Is there a gap in a four-state chain with the moves 01 ↔ 13 and 21 ↔ 31?

Each site of an infinite chain has the states |0⟩, |1⟩, |2⟩, |3⟩, and H = Σhᵢ, where hᵢ acts on 2 consecutive sites as P₁ + P₂ + 2P₃, with orthogonal projectors on
P₁: |01⟩ − |13⟩
P₂: |21⟩ − 3|31⟩
P₃: |00⟩
Bound Δ, the infimum of the positive spectrum over all finite defects and domain walls between zero-energy states.

All bounds are rounded outwards (lower ones down, upper ones up). The percentage width comes from the printed bounds.

The moves conserve the count N(1). Up to period 3, the repeating patterns on which no term acts are 1, 2, 3, 02, 03, 23, 022, 023, 032, 033, 223 and 233.

Upper bounds. H maps a finite defect in such patterns only to other shapes and positions of it, and any positive level among these is at least Δ. A search of thousands of defects for low levels gave these examples:
- …111 33 222…, …111 013 222… and …111 001 222… form a closed class, which stays in place. On it 2H = [[1,−1,0], [−1,2,−1], [0,−1,5]]. Here the lowest level is at most 0.1594, a root of 4x³ − 16x² + 15x − 2.
- …111 00 111…, …111 013 111…, …111 33 111…, …111 32 111… and …111 012 111… form a closed class, which stays in place. On it 10H = [[25,−5,0,0,0], [−5,19,−5,0,−3], [0,−5,14,−3,0], [0,0,−3,6,−5], [0,−3,0,−5,6]]. Here the lowest level is at most 0.01544, a root of 20x³ − 80x² + 66x − 1.
- …111 3201 222… belongs to a closed class of 10 shapes, which stays in place. Here the lowest level is at most 0.01194.

On 3 sites, h₁+h₂ splits the strings on which it acts into connected classes:
000: 4
001 013 133: [[5,−1,0], [−1,2,−1], [0,−1,1]]/2, characteristic polynomial 4x³ − 16x² + 15x − 2, eigenvalues 0.159, 1.18, 2.66
002 (and 4 more with this spectrum): 2
010 130 (and 8 more with this spectrum): [[1,−1], [−1,1]]/2, eigenvalues 0, 1
011 121 131: [[5,0,−5], [0,1,−3], [−5,−3,14]]/10, characteristic polynomial x(20x² − 40x + 11), eigenvalues 0, (10 − 3√5)/10, (10 + 3√5)/10
201 213 301 313: [[5,−5,0,0], [−5,6,0,−3], [0,0,5,−5], [0,−3,−5,14]]/10, characteristic polynomial x(x − 1)(2x² − 4x + 1), eigenvalues 0, (2 − √2)/2, 1, (2 + √2)/2

Lower bounds. Let εₘ be the least nonzero level of m consecutive terms with open ends. Terms more than 1 apart commute, so their products are ≥ 0, and ‖h‖ ≤ 2. Squaring the block and adding its translates, as Knabe did, then gives Δ ≥ (mεₘ − 2)/(m − 1), which no length below makes positive. More flexibly, a semidefinite program makes Σᵢⱼhᵢhⱼ/(m − |i − j|) − γΣhᵢ/m + Y⊗1 − 1⊗Y ≥ 0 on the block, where Y acts on the excited states of m − 1 terms, within each class of strings that they connect. Over all translates Y cancels and only distant products are missing, so H² ≥ γH and Δ ≥ γ.
m | largest matrix | εₘ ≥ | in the class of | unknowns in Y | γ | seconds
2 | 4 | 0.1593 | 001 | 3 | fails (≈ −0.42) | 0.03
3 | 6 | 0.0154 | 0011 | 30 | fails (≈ −0.062) | 0.07
4 | 12 | 0.0119 | 00101 | 212 | 0.0103 | 2
5 | 20 | 0.0119 | 001010 | 1312 | 0.01159 | 8

What mattered at m = 5. Each version of that inequality is limited by a worst block state (uncertified), whose products at distance 0, 1, … add up to about the best γ, in units of its energy. With Y = 0 it has 10, 33, 31, 22, 4% of its energy on successive terms (averaged over degenerate states), whereas Y forces equal shares.
version | % of its energy in the leading parts of h | products by distance | γ
Y = 0 | P₁: 65, P₃: 19, P₂: 16 | 1.188, −1.521, 0.084, ≈0, ≈0 | none
no products beyond distance 1 | P₁: 65, P₂: 24, P₃: 11 | 1.111, −1.227 | none
full | P₁: 63, P₂: 25, P₃: 12 | 1.1207, −1.1827, 0.0695, 0.0041, ≈0 | 0.01159

So 0.01159 ≤ Δ ≤ 0.01194, a width of 2.9% of the upper bound.